The best shape of cluster for the Falicov–Kimball model on the triangular lattice at n = 1/2

Spin-½ electrons move on an infinite two-dimensional lattice. The bond vectors, in the lattice basis, are (1,0), (0,1), (1,1). Each site has six bonds.

  H = −Σ_bonds t↑ T↑_ij + Σ_sites U d_i,

with T↑_ij = c†_i↑ c_j↑ + h.c., n_i = n_i↑ + n_i↓ and d_i = n_i↑ n_i↓. Here t↑ = 1 and U = 2. There are n = 1/2 electrons per site, with any magnetization, and e is the ground-state energy per site.

Which of these clusters of five sites gives the highest lower bound on e? Sites are named by position, so 10 is the site at (1,0).
  (a) 01 02 10 11 22
  (b) 00 01 10 12 21
  (c) 00 01 02 10 12
  (d) 00 01 02 11 22
  (e) 00 01 02 10 11
  (f) 00 01 10 11 22
  (g) 00 01 11 21 22
  (h) 00 01 02 11 12

Bounds are rounded outwards (lower ones down, upper ones up), and a tiny safety margin can shift even round values. Gaps come from the printed numbers.

Averaging a ground state over the lattice's symmetries keeps its energy and gives equivalent terms equal means. So if a cluster operator h has the same total coefficient, for each type of term, as one cell of H − μ Σ n_i, then e − 0.5μ = ⟨h⟩, which is at least the lowest level λ of h over all sectors of particle number and Sᶻ. Each bound has its own best μ, and a cluster's means refer to a mixture of the lowest states of h with the right density. A cell has three bonds, so with the sites numbered as listed, equal weights are:
cluster | bonds | shape | weight of a bond | of a site
(a) | 12 14 34 45 | tree | 3/4 | 1/5
(b) | 12 13 24 35 | path | 3/4 | 1/5
(c) | 12 14 23 25 35 | triangle, two dangling sites | 3/5 | 1/5
(d) | 12 14 23 24 45 | triangle, two dangling sites | 3/5 | 1/5
(e) | 12 14 15 23 25 45 | two triangles, one dangling site | 1/2 | 1/5
(f) | 12 13 14 24 34 45 | two triangles, one dangling site | 1/2 | 1/5
(g) | 12 13 23 34 35 45 | two triangles | 1/2 | 1/5
(h) | 12 14 23 24 25 35 45 | three triangles | 3/7 | 1/5

Upper bounds come from trial states. Uncorrelated sites, filled at random so as to minimize just the on-site terms, have energy 0. A Hartree–Fock state (local spins up to 0.25, a net spin of 0.25 per site) gives e ≤ −0.9882. Separate strips holding 5/6 of the bonds, in matrix-product states of bond dimension 50, give e ≤ −0.8245. A gap is the distance from a lower bound to −0.9882, relative to the energy 0.9882 gained over the uncorrelated sites.

Each bound is at its best μ. N lists the particle numbers in one optimal mixture, with uncertified probabilities.
cluster | equal weights | optimized weights | gap | N | seconds
(a) | −1.9599 | −1.7321 | 75% | 1 (0.05), 2 (0.45), 3 (0.45), 4 (0.05) | 0.2
(b) | −2.0491 | −2.0001 | 102% | 2 (0.50), 3 (0.50) | 0.2
(c) | −1.8694 | −1.6536 | 67% | 2 (0.57), 3 (0.37), 4 (0.05), 5 (0.01) | 0.5
(d) | −1.7525 | −1.6275 | 65% | 2 (0.595), 3 (0.357), 5 (0.048) | 0.3
(e) | −1.6284 | −1.4147 | 43% | 1 (0.006), 2 (0.653), 3 (0.250), 4 (0.042), 5 (0.027), 6 (0.020), others (0.002) | 0.4
(f) | −1.5103 | −1.3804 | 40% | 1 (0.068), 2 (0.405), 3 (0.494), 4 (0.026), 5 (0.006), others (0.001) | 0.3
(g) | −1.7140 | −1.5001 | 52% | 2 (0.597), 3 (0.306), 4 (0.097) | 0.3
(h) | −1.4691 | −1.3498 | 37% | 1 (0.01), 2 (0.50), 3 (0.47), 4 (0.02) | 0.3

Cluster (h) is best either way. Here a cluster with more bonds always gives the better optimized bound. Reweighting helps (a) most, by 0.2278.

The weights of (b), at μ = 0, round to
  h = −2(T↑_12 + T↑_13)/2 − (T↑_24 + T↑_35)/2 + 0.4 d_1 + 0.8(d_2 + d_3)/2 + 0.8(d_4 + d_5)/2.
With 0, 1, 2, … electrons the lowest levels are about 0.00, −1.50, −2.000, −2.000, −1.82, −1.65, −1.42, −1.20, −0.80, 0.10, 2.00. The proved minimum gives e ≥ −2.0001.

The weights of (f), at μ = 0.38, round to
  h = −0.99(T↑_12 + T↑_13)/2 − 0.53 T↑_14 − 1.22(T↑_24 + T↑_34)/2 − 0.26 T↑_45 + 1.28 d_1 + 0.84 d_4 − 0.12 d_5 − 0.24 n_1 − 0.24 n_4 + 0.1 n_5.
The levels are about 0.00, −1.572, −1.574, −1.574, −1.574, −1.574, −1.564, −1.535, −1.43, −0.19, 1.24. The proved minimum gives e ≥ −1.5740 + 0.38 × 0.5 = −1.3840. A separate certificate, not shown, has less rounded coefficients, and its own minimum over all particle numbers gives −1.3804.

For (h), at μ = 0.27, h is the sum over rows of the coefficient times the average of the operators.
operators | equal share | mean at equal shares (uncertified) | optimized coefficient, rounded
T↑_ij, total −3:
  T↑_12, T↑_23 | 2/7 | 0.37 | −0.88
  T↑_14, T↑_35 | 2/7 | 0.80 | −0.49
  T↑_24, T↑_25 | 2/7 | 0.50 | −1.07
  T↑_45 | 1/7 | 0.20 | −0.56
d_i, total 2:
  d_1, d_3 | 2/5 | 0.00 | −0.39
  d_2 | 1/5 | 0.11 | 1.08
  d_4, d_5 | 2/5 | 0.00 | 1.31
n_i, total −0.27:
  n_1, n_3 | 2/5 | 0.49 | 0.27
  n_2 | 1/5 | 0.77 | −0.3
  n_4, n_5 | 2/5 | 0.37 | −0.24
The levels are about 0.00, −1.484, −1.485, −1.486, −1.487, −1.486, −1.43, −1.30, −1.05, 0.10, 1.46. The proved minimum gives e ≥ −1.4869 + 0.27 × 0.5 = −1.3519. A separate certificate with less rounded coefficients gives −1.3498. Equal weights let ⟨T↑_14⟩ exceed ⟨T↑_45⟩ by 0.60, and the optimum brings both to about 0.46.

The gap 0.3616 of (h) splits among the terms of H by the difference of their uncertified means:
term | coefficient per site | mean in the bound | in the best trial state | part of the gap
T↑_ij | −3 | 0.455 | 0.329 | 0.378
d_i | 2 | 0.008 | 0.000 | −0.016

Two shapes can share H, each adding its own λ. Pairing (h) with (a), (b), (c), (d), (e), (f) or (g) gains nothing at this precision.

Result: −1.3498 ≤ e ≤ −0.9882, a gap of 37%. The lower bound comes from the separate certificate for cluster (h).

With U tripled, the optimized bounds become (a) −1.7321, (b) −2.0001, (c) −1.6008, (d) −1.5787, (e) −1.3564, (f) −1.3516, (g) −1.5001 and (h) −1.3417, so the lead is unchanged.